Weighted Anderson clusters for the spin-(1, 3/2) Heisenberg chain with biquadratic exchange

Each cell n ∈ ℤ has spins aₙ and bₙ of lengths 1 and 3/2 (ħ = 1), and

H = Σₙ [aₙ·bₙ + bₙ·aₙ₊₁ + 0.2 [(aₙ·bₙ)² + (bₙ·aₙ₊₁)²]].

Bound the ground-state energy per cell, e, by sharing each coupling among its copies in a finite cluster, equally and then optimally.

Gaps come from the printed, rounded bounds.

If the translates of K add up to H, then e is at least K's lowest level. All bounds are verified and rounded outwards. On the consecutive sites b₁, a₂, b₂, equal shares give

K = a₂·b₂ + b₁·a₂ + (1/5) [(a₂·b₂)² + (b₁·a₂)²].

For total spin 2, with b₁ + a₂ of length ½, 3/2 or 5/2, the matrix is [[−6/5, 43√10/100, 3√35/50], [43√10/100, −6/25, 21√14/100], [3√35/50, 21√14/100, 31/25]]. The sectors of K begin at −1.6 for total spin 0 (1 multiplet), −1.841 for 1 (3), −(3 + √1633)/20 ≈ −2.171 for 2 (3), −0.5 for 3 (2) and 3.9 for 4 (1). So e ≥ −2.171.

On the consecutive sites a₁, b₁, a₂, b₂ (written a₁…b₂), equal shares give

K = (1/2) (a₁·b₁ + a₂·b₂) + b₁·a₂ + (1/10) [(a₁·b₁)² + (a₂·b₂)²] + (1/5) (b₁·a₂)².

The lowest sectors of K begin at −1.841 for total spin 0 (3 multiplets), −2.211 for 1 (7), −2.028 for 2 (8) and −1.125 for 3 (6). So e ≥ −2.211.

The lowest multiplet has ⟨a₁·b₁⟩ = −2.29 and ⟨a₂·b₂⟩ = −1.84; ⟨(a₁·b₁)²⟩ = 5.54 and ⟨(a₂·b₂)²⟩ = 4.06. To first order, moving part of a positive coupling to a copy with a higher mean raises the level. Optimizing and rounding gives

K = 0.3 a₁·b₁ + 0.7 a₂·b₂ + b₁·a₂ + 0.1 (a₁·b₁)² + 0.1 (a₂·b₂)² + 0.2 (b₁·a₂)².

The lowest sectors of K begin at −1.841 for total spin 0, −2.16404 for 1, −2.161 for 2 and −1.457 for 3. So e ≥ −2.165. This cluster's −2.164 in the table below uses the shares before rounding.

Matrix-product states of bond dimension χ give e ≤ −2.103 (χ = 2), −2.113 (χ = 4) and −2.116 (χ = 8 to 48). For 8 of the 12 clusters tried, picked by their results, the table has the lower bound with equal shares, that level's total spin, and the bound with optimized shares. A gap is the distance to −2.116 as a fraction of that bound's depth below the infinite-temperature energy of 1.

cluster | spins | states | equal shares | total spin | gap | optimized | gap | time
b₁a₂b₂ | 3 | 48 | −2.171 | 2 | 1.8% | −2.171 | 1.8% | 0.01 s
a₁…b₂ | 4 | 144 | −2.211 | 1 | 3.0% | −2.164 | 1.5% | 0.01 s
b₁…b₃ | 5 | 576 | −2.144 | 5/2 | 0.90% | −2.142 | 0.83% | 0.08 s
a₁…b₃ | 6 | 1728 | −2.176 | 3/2 | 1.9% | −2.139 | 0.74% | 0.2 s
a₁…a₄ | 7 | 5184 | −2.217 | ½ | 3.2% | −2.136 | 0.64% | 0.3 s
b₁…b₄ | 7 | 6912 | −2.135 | 3 | 0.61% | −2.131 | 0.48% | 0.9 s
a₁…b₄ | 8 | 20736 | −2.161 | 2 | 1.4% | −2.129 | 0.42% | 3 s
b₁…a₅ | 8 | 20736 | −2.161 | 2 | 1.4% | −2.129 | 0.42% | 3 s

So −2.129 ≤ e ≤ −2.116. The lower bound comes from the row b₁…a₅, whose shares are listed below. The cluster a₁…a₄, which cuts b₀·a₁, (b₀·a₁)² on the left and a₄·b₄, (a₄·b₄)² on the right, leaves an optimized gap of 0.020, which is 1.3 times the 0.015 of b₁…b₄, which cuts a₁·b₁, (a₁·b₁)² on the left and b₄·a₅, (b₄·a₅)² on the right. On a₁…b₃ optimizing gains 0.037. With the rest kept equal, reweighting aₙ·bₙ and bₙ·aₙ₊₁ alone recovers 99% of the unrounded gain; (aₙ·bₙ)² and (bₙ·aₙ₊₁)² alone, 96% (separate gains need not add up).

On b₁…a₅, the rounded shares below, listed from left to right, prove e ≥ −2.129. At the optimum, some state of the lowest level gives all copies of a term one mean. The means are uncertified.

term | copies' means at equal shares | new shares | common mean at the optimum | trial state
aₙ·bₙ | −1.94, −1.94, −1.91 | 0.287, 0.489, 0.224 | −1.912 | −1.891
bₙ·aₙ₊₁ | −1.91, −1.83, −1.83, −2.38 | 0.136, 0.41, 0.373, 0.081 | −1.911 | −1.891
(aₙ·bₙ)² | 4.33, 4.30, 4.21 | 0.066, 0.096, 0.038 | 4.239 | 4.166
(bₙ·aₙ₊₁)² | 4.23, 4.00, 3.98, 5.82 | 0.024, 0.072, 0.078, 0.026 | 4.235 | 4.166

Periodic rings have the uncertified energies per cell −2.1639 for 2 cells (below [−2.129, −2.116]), −2.1265 for 3 (inside) and −2.1190 for 4 (inside).

With coupling J on (aₙ·bₙ)² and (bₙ·aₙ₊₁)², the cluster a₁…b₂ has these rounded best shares. The upper bounds use χ ≤ 16.

J | equal-share bound | shares of aₙ·bₙ | (aₙ·bₙ)² | e ≥ | e ≤
0.1 | −3.159 | 0.15, 0.85 | 0.05, 0.05 | −3.070 | −2.972
0.3 | −1.370 | 0.65, 0.35 | 0.2, 0.1 | −1.3668 | −1.3577
0.4 | −0.983 | 0.7, 0.3 | 0.3, 0.1 | −0.959 | −0.893
0.6 | −0.300 | 0.75, 0.25 | 0.5, 0.1 | −0.224 | −0.083